Weighted clusters for a compass-type model on the trellis lattice, K = (1, 1, 1)

Spins 1/2 with Pauli matrices σ = (X, Y, Z) sit on the infinite trellis lattice (3³.4²). Its 2D cell has two sites (A1, A2), and A1(1,0) is A1 shifted by (1,0) cells. Each cell's five bonds form three symmetry classes:
class 1, K₁ = 1: x-bonds A1–A1(1,0), A2–A2(1,0) (making chains)
class 2, K₂ = 1: x-bonds A1–A2, A1–A2(1,0) (making chains)
class 3, K₃ = 1: y-bond A1–A2(0,1) (making dimers)
H = Σ K σᵞᵢσᵞⱼ counts each bond once. Here γ is the bond's own axis. Bound the ground-state energy per site, e.

Bounds are rounded outwards (lower ones down, upper ones up). Gaps and percentages come from the printed numbers.

Let k₁, k₂, k₃ be the means of ⟨σᵞσᵞ⟩ over each class. Then e = k₁ + k₂ + 0.5 k₃. A site's half of its bonds splits by axis into anticommuting sums, with norms (2, 0.5) at A1. Their squares add, so e ≥ −√(2² + 0.5²) ≥ −2.0616.

Any state bounds e from above. These repeat a unit along the given cell vectors, perhaps with commuting or disjoint gates on top, so that interval arithmetic can evaluate them on the infinite lattice.
optimized unit | repeated by | e ≤
four unentangled spins | (2,0) (1,−1) | −1 + 10⁻⁶
four spins with 10 commuting gates exp(−iθSᶻSᶻ), one a bond, in local axes | (2,0) (1,−1) | −1.0625 + 10⁻⁶
one 16-site cluster | (4,0) (2,−2) | −1.0316
one 16-site cluster joined by three 4-site gates | (4,0) (2,−2) | −1.0630

For Anderson's cluster bound, spread one cell's total couplings, 2 for k₁, 2 for k₂ and 1 for k₃, over the matching terms in a cluster, to make an operator W. Averaged over its symmetry copies, ⟨W⟩ = 2e in the ground state, so e ≥ λ/2 for its lowest eigenvalue λ. The weights can be tuned, and other terms added with weights that cancel over equivalent places, since neither changes that average. These are five of 38 clusters tried with tuned weights, each the best trade-off of bound and simplicity in its size range, except III, picked as a weaker contrast:
I, A1 with its five neighbours: A1, A2(0,1), A2, A2(1,0), A1(1,0), A1(−1,0)
II, A1 with its five neighbours and two further sites: A1, A2(0,1), A2, A2(1,0), A1(1,0), A1(−1,0), A2(1,1), A2(−1,1)
III, a square with four of its ten neighbours: A1, A1(1,0), A2(1,1), A2(0,1), A2, A1(1,1), A1(−1,1), A2(2,0)
IV, a triangle with six of its seven neighbours and two further sites: A1, A2, A2(1,0), A1(1,0), A1(−1,0), A2(−1,0), A2(2,0), A1(0,−1), A1(1,−1), A1(−1,−1), A1(2,−1)
V, a square with its ten neighbours: A1, A1(1,0), A2(1,1), A2(0,1), A1(0,1), A2(1,0), A2, A1(1,1), A1(−1,1), A2(2,0), A1(−1,0), A1(2,0), A2(−1,1), A2(2,1)

The table has certified lower bounds on e, with the number of free weights in brackets. The gap is from a row's best bound to the best trial state's energy, relative to that energy's magnitude, 1.0630.
cluster | sites | bonds by class | equal weights | tuned weights | added pair terms | added four-site terms | gap | seconds
I | 6 | 3+4+1 | −1.3334 | −1.1198 (2) | −1.1198 (6) | −1.1198 (12) | 5.3% | 0.3
II | 8 | 5+4+3 | −1.2088 | −1.0954 (4) | −1.0954 (21) | not run | 3.0% | 0.3
III | 8 | 2+4+2 | −2.0420 | none free | none free | none free | 92% | 0.3
IV | 11 | 8+6+4 | −1.1921 | −1.0802 (7) | −1.0800 (51) | not run | 1.6% | 2
V | 14 | 10+12+4 | −1.2310 | −1.0802 (5) | −1.0800 (36) | not run | 1.6% | 30
On IV, tuned weights close 87% of the gap from −1.1921 and added pair terms 0.15%. The 6 sites of I beat the 8 of III by 0.9222.

Number the sites of IV from 1 to 11. Each row's terms share its weight evenly.
for | terms | equal weight | mean in a ground state of that W | tuned weight
k₁ | 1–4, 1–5 | 0.5 | −1.000 | 0.02
k₁ | 2–3 | 0.25 | −0.848 | 0.59
k₁ | 2–6, 3–7 | 0.5 | −0.109 | 0.65
k₁ | 8–9 | 0.25 | −0.848 | 0.41
k₁ | 8–10, 9–11 | 0.5 | −0.798 | 0.33
k₂ | 1–2, 1–3 | 2/3 | −0.040 | 0.96
k₂ | 2–5, 3–4 | 2/3 | 0.040 | 0.54
k₂ | 4–7, 5–6 | 2/3 | −0.873 | 0.5
k₃ | 2–8, 3–9 | 0.5 | −0.394 | 0.88
k₃ | 6–10, 7–11 | 0.5 | −0.455 | 0.12
Equal weights let k₂ be −0.873 on 4–7 but 0.040 on the equivalent 2–5. Tuning gives these two terms the weights 0.25 and 0.27, and both means become −0.035 in a mixture of the tuned W's lowest states. With these rounded weights, interval Cholesky factorization proves W ≥ −2.1611, so e ≥ −1.0806. The table's −1.0802 comes from a separate certificate, with the weights tuned to seven decimals.

The best lower bound is the table's entry for IV with added pair terms, whose certificate isn't printed. So −1.0800 ≤ e ≤ −1.0630, which is 0.0630 to 0.0800 below the unentangled state's −1. Diagonalizing 16 sites with periods (4,0) (1,−2) gives an uncertified −1.0691.
uncertified mean | optimum of cluster IV | best trial state | difference × coefficient in e
k₁ | −0.8642 | −0.9357 | −0.0715
k₂ | −0.0337 | −0.0001 | 0.0336
k₃ | −0.3640 | −0.2545 | 0.0548
The last column adds up to 0.0169, which differs from cluster IV's gap of 0.0170 owing to rounding.

Retuning cluster IV, without added terms, at other values of K₃ gives these bounds, beside its uncertified means:
K₃ | e ≥ | k₁ | k₂ | k₃
0.25 | −1.0043 | −0.99 | −0.001 | −0.07
0.5 | −1.0178 | −0.98 | −0.004 | −0.15
0.75 | −1.0422 | −0.94 | −0.01 | −0.25
1.25 | −1.1347 | −0.74 | −0.08 | −0.51
1.5 | −1.2051 | −0.62 | −0.12 | −0.61
2 | −1.3749 | −0.48 | −0.16 | −0.73
Used as a trial state at another K₃, the original ground state has energy e + (0.5 k₃)(K₃ − 1), which can't be below that row's bound. Since e ≤ −1.0630, K₃ = 1.5 gives k₃ ≥ (−1.2051 + 1.0630)/0.25 ≥ −0.569 and K₃ = 0.5 gives k₃ ≤ (−1.0178 + 1.0630)/(−0.25) ≤ −0.180.